Blume–Emery–Griffiths model on the Cairo pentagonal lattice, with J₁, J₂, K₁ and D

The infinite Cairo pentagonal lattice has sites (0,0), (4,4) of type A and (1,−3), (−3,−1), (3,1), (−1,3) of type B, repeated with periods (8,0) and (0,8), with metric R² = x² + y². Each site has a spin S = 0 or ±1, and H = Σ J SᵢSⱼ + Σ K Sᵢ²Sⱼ² + Σ D Sᵢ², counting each pair once, with couplings labelled by symmetry class.

class | R² | example | pairs per site
1 | 8 | (5,−1) to (3,1), B–B | 1/3
2 | 10 | (0,0) to (3,1), A–B | 4/3

Bound the ground-state energy per site, E₀, for (J₁, J₂, K₁, D) = (−3, −3, 2, 1), (3, 3, 1, 1), (8, 1, 8, 2) and (6, −3, 1, −1).

With spatial averages Q = ⟨S²⟩, C = ⟨SᵢSⱼ⟩ and X = ⟨Sᵢ²Sⱼ²⟩, the energy per site is E = (1/3)J₁C₁ + (4/3)J₂C₂ + (1/3)K₁X₁ + (1/3)DQ_A + (2/3)DQ_B. An inequality that holds in every state of a small cluster can be averaged over all the cluster's symmetry images. That makes it a linear constraint on these moments in any configuration, periodic or not. Below, a, b, c, … are the values on a cluster's sites, in order, and brackets give the classes of their pairs. Each step adds a constraint that the last optimum violates, and minimizes E again. The steps were picked from a wider search, with the final certificate known.

For (−3, −3, 2, 1), E = (1/3)Q_A + (2/3)Q_B − C₁ − 4C₂ + (2/3)X₁. Term by term, E ≥ −5 at the moments (Q_A, Q_B, C₁, C₂, X₁) = (0, 0, 1, 1, 0).
On the pair a (5,−1), b (3,1) [types BB; in class 1], the integer N = a−b has ⟨N⟩ = 0 and ⟨N²⟩ = 2Q_B − 2C₁, so N(N−1) ≥ 0 gives L₁ = Q_B − C₁ ≥ 0. It was −1 at the last optimum; now linear programming gives E ≥ −13/3 at (0, 1, 1, 1, 0).
On the sites of L₁, −ab + a²b² ≥ 0 in all 3² states, so L₂ = −C₁ + X₁ ≥ 0. It was −1; now E ≥ −4 at (0, 0, 0, 1, 0).
On (0,0), (3,1) [types AB; in class 2], b² − ab ≥ 0 in all 3² states, so L₃ = Q_B − C₂ ≥ 0. It was −1; now E ≥ −11/3 at (0, 1, 1, 1, 1).
On the sites of L₃, a² − ab ≥ 0 in all 3² states, so L₄ = Q_A − C₂ ≥ 0. It was −1; now E ≥ −10/3 at (1, 1, 1, 1, 1).
The certificate is E + 10/3 = (1/3)L₁ + (2/3)L₂ + (1/3)L₃ + (1/3)L₄ + (10/3)(1 − C₂), in which no term is negative. From above, a search of periodic cells suggests S = −1 everywhere. Per cell SᵢSⱼ sums to 2 over 2 and 8 over 8 pairs, which matches the optimum, so E₀ = −10/3.
Relative to the ordering energy (a uniformly random configuration’s energy minus this one’s), 26/27 + 10/3 = 116/27, the gap went 39%, 23%, 16%, 7.8%, 0, and dropping one constraint reopens it to 16% (L₂), 7.8% (L₃) or 7.8% (L₄). Dropping just L₁ costs nothing. For general couplings the multipliers are (−J₁ − K₁)/3 on L₁, K₁/3 on L₂, (J₁ + K₁ + 2D)/3 on L₃, D/3 on L₄ and (−J₁ − 4J₂ − K₁ − 3D)/3 on (1 − C₂). Varying K₁ alone, the proof holds for 1 ≤ K₁ ≤ 3.

For (3, 3, 1, 1), E = (1/3)Q_A + (2/3)Q_B + C₁ + 4C₂ + (1/3)X₁. With L₁ to L₄, E ≥ −5 at (0, 0, −1, −1, 0).
On the sites of L₁, ab + a²b² ≥ 0 in all 3² states, so L₅ = C₁ + X₁ ≥ 0. It was −1; now E ≥ −14/3 at (0, 0, −1, −1, 1).
On the sites of L₁, a² + b² − 2a²b² ≥ 0 in all 3² states, so L₆ = Q_B − X₁ ≥ 0. It was −1; now E ≥ −4 at (0, 0, 0, −1, 0).
On the sites of L₃, a² + ab ≥ 0 in all 3² states, so L₇ = Q_A + C₂ ≥ 0. It was −1; now E ≥ −11/3 at (1, 0, 0, −1, 0).
On the 4-site cluster a (0,0), b (3,1), c (−1,3), d (1,5) [types ABBB; cd in class 1; ab, ac in 2; bc, bd in a further class 3, with R² = 20], 3a² + b² + 2c² + 3ab + 4ac + bc − bd + cd ≥ 0 in all 3⁴ states, so L₈ = 3Q_A + 3Q_B + C₁ + 7C₂ ≥ 0. It was −4; now E ≥ −53/21 at (1, 1, −1, −5/7, 1).
On the sites of L₈, c² + d² + 2ab + 2ac + bc − bd + cd − c²d² ≥ −2 in all 3⁴ states, so L₉ = 2 + 2Q_B + C₁ + 4C₂ − X₁ ≥ 0. It was −6/7; now E ≥ −37/15 at (1, 1, −2/5, −4/5, 2/5).
On the sites of L₁, −a² − b² + a²b² ≥ −1 in all 3² states, so L₁₀ = 1 − 2Q_B + X₁ ≥ 0. It was −3/5; now E ≥ −19/9 at (1, 2/3, −1/3, −2/3, 1/3).
On a (4,−4), b (5,−1), c (0,0), d (8,0), e (3,1), f (4,4) [types ABAABA], add these lines, whose means follow the arrows:
  2be → 2C₁
  2(ab + bd + ce + ef) → 8C₂
  2b²e² → 2X₁
  ad + cf − (ac + df) → 0, in a further class 5, with R² = 32
Over 3⁶ states the least sum is −4, so L₁₁ = 2 + C₁ + 4C₂ + X₁ ≥ 0. It was −2/3; now E ≥ −11/6 at (1/2, 1, −1, −1/2, 1).
The certificate is E + 11/6 = (1/3)L₆ + (1/9)L₈ + (29/36)L₁₁ + (1/12)(1 + C₁) + (5/36)(1 − X₁). Take S = 0 at (−4,4), (4,4); S = −1 at (5,−1), (0,0), (−5,1), (7,3), (1,5); otherwise S = +1, with periods (8,8), (8,−8) (12-site cell). Per cell SᵢSⱼ sums to −4 over 4 and −8 over 16 pairs, which matches the optimum, so E₀ = −11/6.
Relative to the ordering energy, 22/27 + 11/6 = 143/54, the gap went 120%, 107%, 82%, 69%, 26%, 24%, 10%, 0, and dropping one constraint reopens it to 10% (L₁₁). Dropping just L₆ or L₈ costs nothing. The simpler choice of S = −1 on type A and S = +1 on type B has moments (1, 1, 1, −1, 1), so the certificate's nonzero term is 1 + C₁ = 2, and it lies (1/12)·2 = 1/6 above the lower bound.

For (8, 1, 8, 2), E = (2/3)Q_A + (4/3)Q_B + (8/3)C₁ + (4/3)C₂ + (8/3)X₁. With L₁ to L₁₁, E ≥ 0 at (0, 0, 0, 0, 0).
The certificate is E = (52/21)L₅ + (4/21)L₈ + (2/21)Q_A + (16/21)Q_B + (4/21)X₁. Take S = 0 everywhere. Per cell SᵢSⱼ sums to 0 over 2 and 0 over 8 pairs, which matches the optimum, so E₀ = 0.
Relative to the ordering energy, 68/27, dropping one constraint reopens the gap to 97% (L₅) or 13% (L₈). For general couplings the multipliers are (7J₁ − 4J₂)/21 on L₅, 4J₂/21 on L₈, (7D − 12J₂)/21 on Q_A, (14D − 12J₂)/21 on Q_B and (4J₂ + 7K₁ − 7J₁)/21 on X₁. Varying K₁ alone, the proof holds for K₁ ≥ 52/7.

For (6, −3, 1, −1), E = −(1/3)Q_A − (2/3)Q_B + 2C₁ − 4C₂ + (1/3)X₁. With L₁ to L₁₁, E ≥ −20/3 at (1, 1, −1, 1, 1).
On the sites of L₈, c² + d² − 2ab − 2ac + bc − bd + cd − c²d² ≥ −2 in all 3⁴ states, so L₁₂ = 2 + 2Q_B + C₁ − 4C₂ − X₁ ≥ 0. It was −2; now E ≥ −14/3 at (1, 1, −1, 1/2, 1).
The certificate is E + 14/3 = L₅ + (1/3)L₁₀ + L₁₂ + (1/3)(1 − Q_A) + 2(1 − Q_B). Take S = −1 at (1,−3), (−3,−1), (5,−1), (0,0), (−1,3), (−4,4); otherwise S = +1, with periods (8,8), (8,−8) (12-site cell). Per cell SᵢSⱼ sums to −4 over 4 and 8 over 16 pairs, which matches the optimum, so E₀ = −14/3.
Relative to the ordering energy, −14/27 + 14/3 = 112/27, the gap went 48%, 0, and dropping one constraint reopens it to 8.0% (L₁₀) or 48% (L₁₂). Dropping just L₅ costs nothing. As C₁ = −1 + L₅ − L₁₀ + 2(1 − Q_B), and C₁ ≥ −1 always, any configuration within ε of E₀ has −1 ≤ C₁ ≤ −1 + ε.

The searches whose results were kept took 0.3 s.